Pair creation of bosons on two triangles that share a side

The a are boson annihilation operators. Enclose the lowest eigenvalue E₀ of
  (a) H = 13a₁†a₁ + 13a₂†a₂ + 13a₃†a₃ + 13a₄†a₄ + (4a₁a₂ + 4a₁a₃ + 4a₂a₃ + 4a₂a₄ + 4a₃a₄ + h.c.)
  (b) H = 4a₁†a₁ + 8a₂†a₂ + 8a₃†a₃ + 4a₄†a₄ + (a₁a₂ + a₁a₃ + 2a₂a₃ + a₂a₄ + a₃a₄ + h.c.)
  (c) H = 13a₁†a₁ + 14a₂†a₂ + 14a₃†a₃ + 13a₄†a₄ + (4a₁a₂ + 4a₁a₃ + 4a₂a₃ + 4a₂a₄ + 4a₃a₄ + h.c.)

Bounds are rounded outwards (lower ones down, upper ones up). Percentages come from the rounded numbers as printed.

(a) Write |A|² for A†A, and share each pair term between the squares of its two sites:
  |5a₁ + a₂† + a₃†|² = 2 + 25a₁†a₁ + a₂†a₂ + a₃†a₃ + (5a₁a₂ + 5a₁a₃ + a₃†a₂ + h.c.)
  |a₁† + 5a₂ + a₃† + a₄†|² = 3 + a₁†a₁ + 25a₂†a₂ + a₃†a₃ + a₄†a₄ + (5a₁a₂ + a₃†a₁ + a₄†a₁ + 5a₂a₃ + 5a₂a₄ + a₄†a₃ + h.c.)
  |a₁† + a₂† + 5a₃ + a₄†|² = 3 + a₁†a₁ + a₂†a₂ + 25a₃†a₃ + a₄†a₄ + (a₂†a₁ + 5a₁a₃ + a₄†a₁ + 5a₂a₃ + a₄†a₂ + 5a₃a₄ + h.c.)
  |2a₂† + 2a₃† + 11a₄|² = 8 + 4a₂†a₂ + 4a₃†a₃ + 121a₄†a₄ + (4a₃†a₂ + 22a₂a₄ + 22a₃a₄ + h.c.)
Subtracting these from H with weights 2/5, 2/5, 2/5, 1/11 leaves R, where
  55R = −216 + 121a₁†a₁ + 101a₂†a₂ + 101a₃†a₃ + 66a₄†a₄ − (22a₂†a₁ + 22a₃†a₁ + 44a₄†a₁ + 42a₃†a₂ + 22a₄†a₂ + 22a₄†a₃ + h.c.).
The quadratic part of 55R is (22/3)|−2a₁ − a₂ − a₃ + 3a₄|² + (11/3)|5a₁ − 2a₂ − 2a₃|² + (1/79)|79a₂ − 64a₃|² + (2145/79)|a₃|², so E₀ ≥ −216/55 ≥ −3.9273.

For an upper bound, take (7 − a₁†a₂† − a₁†a₃† − a₂†a₃† − a₂†a₄† − a₃†a₄†)|0⟩. With amplitudes v₀ and vᵢⱼ, pair couplings g and frequencies ω, the energy is 2v₀Σ gᵢⱼvᵢⱼ + Σ (ωᵢ + ωⱼ)vᵢⱼ² over the squared norm. So ⟨H⟩ = [14·(−20) + 26 + 26 + 26 + 26 + 26]/54 = −25/9 ≤ −2.7777.

Hence −3.9273 ≤ E₀ ≤ −2.7777, a gap of 41% of the trial energy's depth below the vacuum (at 0). Numerically (uncertified) E₀ ≈ −3.6143, so the upper bound has 73% of the slack.

(b) Take
  |6a₁ + a₂† + a₃†|² = 2 + 36a₁†a₁ + a₂†a₂ + a₃†a₃ + (6a₁a₂ + 6a₁a₃ + a₃†a₂ + h.c.)
  |a₁† + 14a₂ + 2a₃† + a₄†|² = 6 + a₁†a₁ + 196a₂†a₂ + 4a₃†a₃ + a₄†a₄ + (14a₁a₂ + 2a₃†a₁ + a₄†a₁ + 28a₂a₃ + 14a₂a₄ + 2a₄†a₃ + h.c.)
  |a₁† + 2a₂† + 14a₃ + a₄†|² = 6 + a₁†a₁ + 4a₂†a₂ + 196a₃†a₃ + a₄†a₄ + (2a₂†a₁ + 14a₁a₃ + a₄†a₁ + 28a₂a₃ + 2a₄†a₂ + 14a₃a₄ + h.c.)
  |a₂† + a₃† + 6a₄|² = 2 + a₂†a₂ + a₃†a₃ + 36a₄†a₄ + (a₃†a₂ + 6a₂a₄ + 6a₃a₄ + h.c.)
Subtracting these from H with weights 1/12, 1/28, 1/28, 1/12 leaves R, where
  42R = −32 + 39a₁†a₁ + 29a₂†a₂ + 29a₃†a₃ + 39a₄†a₄ − (3a₂†a₁ + 3a₃†a₁ + 3a₄†a₁ + 7a₃†a₂ + 3a₄†a₂ + 3a₄†a₃ + h.c.).
Its quadratic part is diagonally dominant, hence nonnegative, so E₀ ≥ −16/21 ≥ −0.7620.

For an upper bound, take (14 − a₁†a₂† − a₁†a₃† − 2a₂†a₃† − a₂†a₄† − a₃†a₄†)|0⟩. So ⟨H⟩ = [28·(−8) + 12 + 12 + 16·4 + 12 + 12]/204 = −28/51 ≤ −0.5490.

Hence −0.7620 ≤ E₀ ≤ −0.5490, a gap of 39% of the trial energy's depth below the vacuum (at 0). Numerically E₀ ≈ −0.6119, so the lower bound has 70% of the slack.

(c) Take
  |5a₁ + a₂† + a₃†|² = 2 + 25a₁†a₁ + a₂†a₂ + a₃†a₃ + (5a₁a₂ + 5a₁a₃ + a₃†a₂ + h.c.)
  |2a₁† + 11a₂ + 2a₃† + 2a₄†|² = 12 + 4a₁†a₁ + 121a₂†a₂ + 4a₃†a₃ + 4a₄†a₄ + (22a₁a₂ + 4a₃†a₁ + 4a₄†a₁ + 22a₂a₃ + 22a₂a₄ + 4a₄†a₃ + h.c.)
  |a₁† + a₂† + 6a₃ + a₄†|² = 3 + a₁†a₁ + a₂†a₂ + 36a₃†a₃ + a₄†a₄ + (a₂†a₁ + 6a₁a₃ + a₄†a₁ + 6a₂a₃ + a₄†a₂ + 6a₃a₄ + h.c.)
  |2a₂† + 2a₃† + 11a₄|² = 8 + 4a₂†a₂ + 4a₃†a₃ + 121a₄†a₄ + (4a₃†a₂ + 22a₂a₄ + 22a₃a₄ + h.c.)
Subtracting these from H with weights 2/5, 1/11, 1/3, 1/11 leaves R, where
  165R = −597 + 380a₁†a₁ + 314a₂†a₂ + 144a₃†a₃ + 215a₄†a₄ − (55a₂†a₁ + 60a₃†a₁ + 115a₄†a₁ + 126a₃†a₂ + 55a₄†a₂ + 60a₄†a₃ + h.c.).
The quadratic part of 165R is (1/4)|−10a₁ − 21a₂ + 24a₃ − 10a₄|² + (5/152)|−56a₁ − 43a₂ + 76a₄|² + (165/2204)|58a₁ − 43a₂|² + (1045/232)|a₂|², so E₀ ≥ −199/55 ≥ −3.6182.

For an upper bound, take (15 − 2a₁†a₂† − 2a₁†a₃† − 2a₂†a₃† − 2a₂†a₄† − 2a₃†a₄†)|0⟩. So ⟨H⟩ = [30·(−40) + 27·4 + 27·4 + 28·4 + 27·4 + 27·4]/245 = −656/245 ≤ −2.6775.

Hence −3.6182 ≤ E₀ ≤ −2.6775, a gap of 35% of the trial energy's depth below the vacuum (at 0). Numerically E₀ ≈ −3.3893, so the upper bound has 76% of the slack.